Kambe's coupling scheme for a Heisenberg magnet on a graph of seven sites and 15 bonds

Site i has spin sᵢ and spin vector Sᵢ (ħ = 1). Find the lowest eigenvalue E₀, and the fields h at which the magnetization jumps when −hΣᵢ Sᵢᶻ is added, for
  (a) H = S₁·S₃ + S₁·S₄ + S₁·S₅ + S₁·S₆ + S₁·S₇ + S₂·S₃ + S₂·S₄ + S₂·S₅ + S₂·S₆ + S₂·S₇ + 2S₃·S₅ + 2S₃·S₆ + 2S₄·S₅ + 2S₄·S₆ + 6S₅·S₆, with all spins 1
  (b) H = S₁·S₃ + S₁·S₄ + S₁·S₅ + S₁·S₆ + S₁·S₇ + S₂·S₃ + S₂·S₄ + S₂·S₅ + S₂·S₆ + S₂·S₇ + S₃·S₅ + S₃·S₆ + S₄·S₅ + S₄·S₆ − 2S₅·S₆, with all spins 1
  (c) H = 2S₁·S₃ + 2S₁·S₄ + 2S₁·S₅ + 2S₁·S₆ + 2S₁·S₇ + 2S₂·S₃ + 2S₂·S₄ + 2S₂·S₅ + 2S₂·S₆ + 2S₂·S₇ + 6S₃·S₅ + 6S₃·S₆ + 6S₄·S₅ + 6S₄·S₆ + 3S₅·S₆, with all spins 1/2

(a) Let A = S₁ + S₂, B = S₃ + S₄, C = S₅ + S₆, D = B + C, F = D + S₇, S = A + F. Then
  H = 6S₅·S₆ + 2B·C + A·F = −(1/2)A² − B² + 2C² + D² − (1/2)F² + (1/2)S² − 12.
These squares commute, a group of spin p has the square p(p + 1), and only the triangle rule ties their spins. For each spin of each group, keep the least sum of the terms within it, with the spins of its two parts that reach it:
  For A, spin 0 gives 0; 1 gives −1; 2 gives −3
  For B, spin 0 gives 0; 1 gives −2; 2 gives −6
  For C, spin 0 gives 0; 1 gives 4; 2 gives 12
  For D, spin 0 from (0, 0) gives 0; 1 from (1, 0) gives −2 + 2 = 0; 2 from (2, 0) gives −6 + 6 = 0; 3 from (2, 1) gives −6 + 4 + 12 = 10; 4 from (2, 2) gives −6 + 12 + 20 = 26
  For F, spin 0 from (1, 1) gives 0; 1 from (0, 1) gives −1; 2 from (1, 1) gives −3; 3 from (2, 1) gives −6; 4 from (3, 1) gives 10 − 10 = 0; 5 from (4, 1) gives 26 − 15 = 11
  For S, spin 0 from (2, 2) gives −3 − 3 = −6; 1 from (2, 3) gives −3 − 6 + 1 = −8; 2 from (2, 3) gives −3 − 6 + 3 = −6; 3 from (2, 3) gives −3 − 6 + 6 = −3; 4 from (2, 3) gives −3 − 6 + 10 = 1; 5 from (2, 3) gives −3 − 6 + 15 = 6; 6 from (2, 4) gives −3 + 21 = 18; 7 from (2, 5) gives −3 + 11 + 28 = 36

So E₀ = −8 − 12 = −20, at total spin 1. Minimizing each square separately would give −36, 80% too low. The slopes of the lower convex hull of the last line are the fields: the magnetization jumps to 2 at h = 2, to 3 at h = 3, to 4 at h = 4, to 5 at h = 5, to 6 at h = 12 and to 7 at h = 18.

(b) With the same groups,
  H = −2S₅·S₆ + B·C + A·F = −(1/2)A² − (1/2)B² − (3/2)C² + (1/2)D² − (1/2)F² + (1/2)S² + 4.
The least partial sums are
  For A, spin 0 gives 0; 1 gives −1; 2 gives −3
  For B, spin 0 gives 0; 1 gives −1; 2 gives −3
  For C, spin 0 gives 0; 1 gives −3; 2 gives −9
  For D, spin 0 from (2, 2) gives −3 − 9 = −12; 1 from (2, 2) gives −3 − 9 + 1 = −11; 2 from (2, 2) gives −3 − 9 + 3 = −9; 3 from (2, 2) gives −3 − 9 + 6 = −6; 4 from (2, 2) gives −3 − 9 + 10 = −2
  For F, spin 0 from (1, 1) gives −11; 1 from (0, 1) gives −12 − 1 = −13; 2 from (1, 1) gives −11 − 3 = −14; 3 from (2, 1) gives −9 − 6 = −15; 4 from (3, 1) gives −6 − 10 = −16; 5 from (4, 1) gives −2 − 15 = −17
  For S, spin 0 from (2, 2) gives −3 − 14 = −17; 1 from (2, 3) gives −3 − 15 + 1 = −17; 2 from (2, 4) gives −3 − 16 + 3 = −16; 3 from (2, 5) gives −3 − 17 + 6 = −14; 4 from (2, 5) gives −3 − 17 + 10 = −10; 5 from (2, 5) gives −3 − 17 + 15 = −5; 6 from (2, 5) gives −3 − 17 + 21 = 1; 7 from (2, 5) gives −3 − 17 + 28 = 8

So E₀ = −17 + 4 = −13, at total spin 0 or 1. Minimizing each square separately would give −26, 100% too low. The magnetization jumps to 2 at h = 1, to 3 at h = 2, to 4 at h = 4, to 5 at h = 5, to 6 at h = 6 and to 7 at h = 7.

(c) With the same groups,
  H = 3S₅·S₆ + 6B·C + 2A·F = −A² − 3B² − (3/2)C² + 3D² − F² + S² − 9/4.
The least partial sums are
  For A, spin 0 gives 0; 1 gives −2
  For B, spin 0 gives 0; 1 gives −6
  For C, spin 0 gives 0; 1 gives −3
  For D, spin 0 from (1, 1) gives −6 − 3 = −9; 1 from (1, 1) gives −6 − 3 + 6 = −3; 2 from (1, 1) gives −6 − 3 + 18 = 9
  For F, spin 1/2 from (0, 1/2) gives −9 − 3/4 = −39/4; 3/2 from (1, 1/2) gives −3 − 15/4 = −27/4; 5/2 from (2, 1/2) gives 9 − 35/4 = 1/4
  For S, spin 1/2 from (1, 1/2) gives −2 − 39/4 + 3/4 = −11; 3/2 from (1, 1/2) gives −2 − 39/4 + 15/4 = −8; 5/2 from (1, 3/2) gives −2 − 27/4 + 35/4 = 0; 7/2 from (1, 5/2) gives −2 + 1/4 + 63/4 = 14

So E₀ = −11 − 9/4 = −53/4, at total spin 1/2. Minimizing each square separately would give −85/4, 60% too low. The magnetization jumps to 3/2 at h = 3, to 5/2 at h = 8 and to 7/2 at h = 14.